Seven quantum particles joined as a network of 12 bonds: bounds from springs

Seven distinguishable particles of mass 1, except that number 5 has mass 4, move in the two-dimensional continuum at zero total momentum. They are bonded along 12, 14, 15, 16, 23, 24, 25, 34, 35, 45, 56, 57, and H = Σpᵢ²/2mᵢ + Σ_bonds v(r), with ħ = 1. Bound the ground-state energy E for v = −1/r and v = r.

Bounds are rounded outwards (lower ones down, upper ones up), and the constants in their formulas in the safe direction. Percentages come from the printed numbers.

If the kinetic energy is at least Σap², with each p conjugate to its bond, then E is at least the sum of the lowest levels e(a) of ap² + v. The naive split divides each particle's 1/2m equally among its bonds. Any springs kr²/2 on the bonds give a split that wastes nothing: if their ground state has ⟨r²⟩ = D on a bond, then a = kD²/2 and p = Σₗ⟨rₗ·r⟩pₗ/⟨r²⟩ (optimized Hall–Post). In the tables D, a and e are rounded down in turn, and sums count each bond of a row. For k = 1 the normal modes' z = ω² solve (z − 1)(2z − 5)(z − 5)(z³ − 11z² + 37z − 37) = 0, and are 1, 1.83, 2.50, 3.69, 5, 5.48, so Σω = ΣD ≈ 10.43.
bonds | naive a | D | a
12, 14 | 1/8 + 1/8 = 1/4 | 0.92084 | 0.42397
15 | 1/8 + 1/48 = 7/48 | 0.67140 | 0.22538
16 | 1/8 + 1/4 = 3/8 | 1.06398 | 0.56602
23, 34 | 1/8 + 1/6 = 7/24 | 0.95815 | 0.45902
24 | 1/8 + 1/8 = 1/4 | 0.89442 | 0.39999
25, 45 | 1/8 + 1/48 = 7/48 | 0.67453 | 0.22749
35 | 1/6 + 1/48 = 3/16 | 0.74454 | 0.27716
56 | 1/48 + 1/4 = 13/48 | 0.85350 | 0.36423
57 | 1/48 + 1/2 = 25/48 | 1.09685 | 0.60153

For v = −1/r, scaling gives e(a) = −1/a. The best springs obey k ∝ 1/D^(3/2), solved by iteration (0.06 s) and rounded.
bond | naive e | e at k = 1 | tuned k | D | a | e
12 (×2) | −4.000 | −2.359 | 0.54 | 1.1689 | 0.3689 | −2.711
15 | −6.858 | −4.437 | 0.94 | 0.8086 | 0.3073 | −3.255
16 | −2.667 | −1.767 | 0.33 | 1.6274 | 0.4369 | −2.289
23 (×2) | −3.429 | −2.179 | 0.49 | 1.2463 | 0.3805 | −2.629
24 | −4.000 | −2.501 | 0.58 | 1.1197 | 0.3635 | −2.752
25 (×2) | −6.858 | −4.396 | 1 | 0.7763 | 0.3013 | −3.319
35 | −5.334 | −3.609 | 0.79 | 0.9080 | 0.3256 | −3.072
56 | −3.693 | −2.746 | 0.47 | 1.2802 | 0.3851 | −2.597
57 | −1.920 | −1.663 | 0.14 | 2.8872 | 0.5835 | −1.714
Summing over bonds gives E ≥ −53.046 (naive), −34.591 (k = 1) and −32.997 (tuned k). Parabolas α + 4.58 kr²/2 that touch v lie above it, so envelope theory gives Σα + Σω ≤ −24.738 + 7.707 × √4.58, and E ≤ −8.244. A Gaussian with variances sD has ⟨H⟩ ≤ 1.9267/s − 14.129/√s, so E ≤ −25.902 at s = 0.0744. Write it as exp(−ρ²/4s). Any function of this hyperradius ρ sees at most −0.64224∇² − 45.809/ρ in 12 dimensions, the operator that reproduces those terms, so E ≤ −27.003.
Thus −32.997 ≤ E ≤ −27.003. Relative to the best upper bound, the three splits fall short by 96%, 28% and 22%, and the envelope misses by 69%. Tuning the springs closes 21% of the gap left at k = 1.

For v = r, scaling gives e(a) ≥ 1.73721 a^(1/3). The best springs obey k ∝ 1/√D, solved by iteration (0.06 s) and rounded.
bond | naive e | e at k = 1 | tuned k | D | a | e
12 (×2) | 1.094 | 1.30506 | 0.84 | 0.98586 | 0.40820 | 1.28867
15 | 0.914 | 1.05720 | 1 | 0.70433 | 0.24804 | 1.09150
16 | 1.252 | 1.43702 | 0.77 | 1.17427 | 0.53088 | 1.40664
23 (×2) | 1.152 | 1.34007 | 0.82 | 1.03285 | 0.43737 | 1.31866
24 | 1.094 | 1.27997 | 0.86 | 0.95563 | 0.39268 | 1.27213
25 (×2) | 0.914 | 1.06048 | 1 | 0.70214 | 0.24650 | 1.08924
35 | 0.994 | 1.13265 | 0.95 | 0.78389 | 0.29187 | 1.15234
56 | 1.123 | 1.24063 | 0.87 | 0.92700 | 0.37380 | 1.25140
57 | 1.397 | 1.46646 | 0.74 | 1.27223 | 0.59887 | 1.46429
Summing over bonds gives E ≥ 13.094 (naive), 15.02515 (k = 1) and 15.03144 (tuned k). Parabolas α + 1.27 kr²/2 that touch v lie above it, so envelope theory gives Σα + Σω ≤ 5.447 + 9.678 × √1.27, and E ≤ 16.354. A Gaussian with variances sD has ⟨H⟩ ≤ 2.4194/s + 14.502 √s, so E ≤ 15.088 at s = 0.481. Functions of its hyperradius see at most −0.80647∇² + 4.2744 ρ in 12 dimensions, so E ≤ 15.074.
Thus 15.03144 ≤ E ≤ 15.074. Relative to the best upper bound, the three splits fall short by 13%, 0.32% and 0.28%, and the envelope misses by 8.5%. Tuning the springs closes 13% of the gap left at k = 1.